Three electrons on a ring with a barrier

Three electrons (ħ = m = 1) move in the continuum on a ring of circumference 12, with −6 ≤ x ≤ 6, in the potential v(x) = χ[−0.25, 0.25], where χ is 1 on its interval and 0 elsewhere. They have the softened Coulomb repulsion w(r) = 0.5/√(r² + 0.25) along the chord r = (12/π)|sin(πΔx/12)|. E is the lowest doublet without flux. What does a flux Φ of half a quantum do?

Bounds, including those on w and one-electron levels, are rounded outwards (lower ones down, upper ones up). Gaps come from the printed numbers.

The lowest one-electron levels are:
Φ | orbital | free wavenumber | energy to first order in v | certified at least
0 | 1 | 0 | 0 + 0.042 | 0.020
0 | 2, 3 | ±(1/6)π | 0.137 + 0.042 ± 0.041 | 0.137, 0.205
0 | 4, 5 | ±(1/3)π | 0.548 + 0.042 ± 0.040 | 0.550, 0.628
½ | 1, 2 | ±(1/12)π | 0.034 + 0.042 ± 0.042 | 0.034, 0.086
½ | 3, 4 | ±(1/4)π | 0.308 + 0.042 ± 0.041 | 0.309, 0.384
Dropping w gives E ≥ 2 × 0.020 + 0.137 = 0.177, and w ≥ w(12/π) ≥ 0.129 for each of three pairs raises that to 0.564.

A preliminary trial state gives E ≤ 0.85. Bazley's inequality w ≥ P[P(w + c)⁻¹P]⁻¹P − c holds for any projection P and shift c > 0. If P keeps the orbital products with energy under the cutoff 0.85 + 3c, all others stay at or above 0.85, and a finite matrix gives the bound. Projected singly, the pairs in the orbitals (1,1,2), even or odd under exchange, would trade means for harmonic means:
pair | number | ⟨w⟩ | 1/⟨1/(w + 0.2)⟩ − 0.2
(1,1) even | 1 | 0.308 | 0.240
(1,2) odd | 1.5 | 0.287 − 0.125 ≈ 0.162 | 0.156
(1,2) even | 0.5 | 0.287 + 0.125 ≈ 0.412 | 0.327
First order is about 0.177 + 0.308 + 1.5 × 0.162 + 0.5 × 0.412 ≈ 0.934. The cutoff 1.45 keeps 41 doublets and gives 0.835. The best trial state's main configurations in the first eight orbitals have these uncertified weights.
orbitals | energy | in that matrix's lowest state | in the best trial state
(1,1,2) | 2 × 0.020 + 0.137 = 0.177 | 0.8591 | 0.8376
(2,3,3) | 0.137 + 2 × 0.205 = 0.547 | 0.0509 | 0.0565
(1,2,3) | 0.020 + 0.137 + 0.205 = 0.362 | 0.0486 | 0.0513
(1,3,4) | 0.020 + 0.205 + 0.550 = 0.775 | 0.0144 | 0.0182
(1,2,5) | 0.020 + 0.137 + 0.628 = 0.785 | 0.0140 | 0.0180
(1,1,4) | 2 × 0.020 + 0.550 = 0.590 | 0.0067 | 0.0078
(2,4,4) | 0.137 + 2 × 0.550 = 1.237 | 0.0021 | 0.0028
all others | – | 0.0042 | 0.0078

Rayleigh–Ritz gives upper bounds, and gaps are relative to w's effect, 0.668.
c | cutoff | states | lower | upper | gap | time
0.2 | 1.45 | 41 | 0.835 | 0.849 | 2.1% | 50 ms
0.7 | 2.95 | 130 | 0.8427 | 0.8456 | 0.43% | 70 ms
1.5 | 5.35 | 328 | 0.84422 | 0.84502 | 0.12% | 0.13 s
3 | 9.85 | 836 | 0.84468 | 0.84486 | 0.027% | 0.52 s
At the fixed cutoff 5.35, c = 0.075 gives 0.84227, c = 0.75 gives 0.84377, c = 1.5 gives 0.84422 and c = 1.65 gives only the omitted states' 5.35 − 3 × 1.65 = 0.4. Altogether 0.84468 ≤ E ≤ 0.84486.

The same method encloses the other states.
state | bound without w | main orbitals and weight | lower | upper | minus E
lowest quartet at Φ = 0 | 0.362 | (1,2,3), 99% | 0.892359 | 0.892377 | [0.047499, 0.047697]
lowest doublet at Φ = ½ | 0.154 | (1,1,2), 84% | 0.82087 | 0.82105 | [−0.02399, −0.02363]
lowest quartet at Φ = ½ | 0.429 | (1,2,3), 99% | 0.956403 | 0.956415 | [0.111543, 0.111735]
The flux lowers the ground state by between 0.02363 and 0.02399. The ground state is a doublet at both fluxes.

Other repulsions give:
w | ground state at Φ = 0 | at Φ = ½ | shift
0.05/√(r² + 0.25) | doublet [0.25311, 0.25314] | doublet [0.22962, 0.22965] | [−0.02352, −0.02346]
0.125/√(r² + 0.25) | doublet [0.36089, 0.36100] | doublet [0.33763, 0.33774] | [−0.02337, −0.02315]
0.25/√(r² + 0.25) | doublet [0.53111, 0.53136] | doublet [0.50794, 0.50819] | [−0.02342, −0.02292]
0.75/√(r² + 0.25) | doublet [1.13385, 1.13426] | doublet [1.10919, 1.10956] | [−0.02507, −0.02429]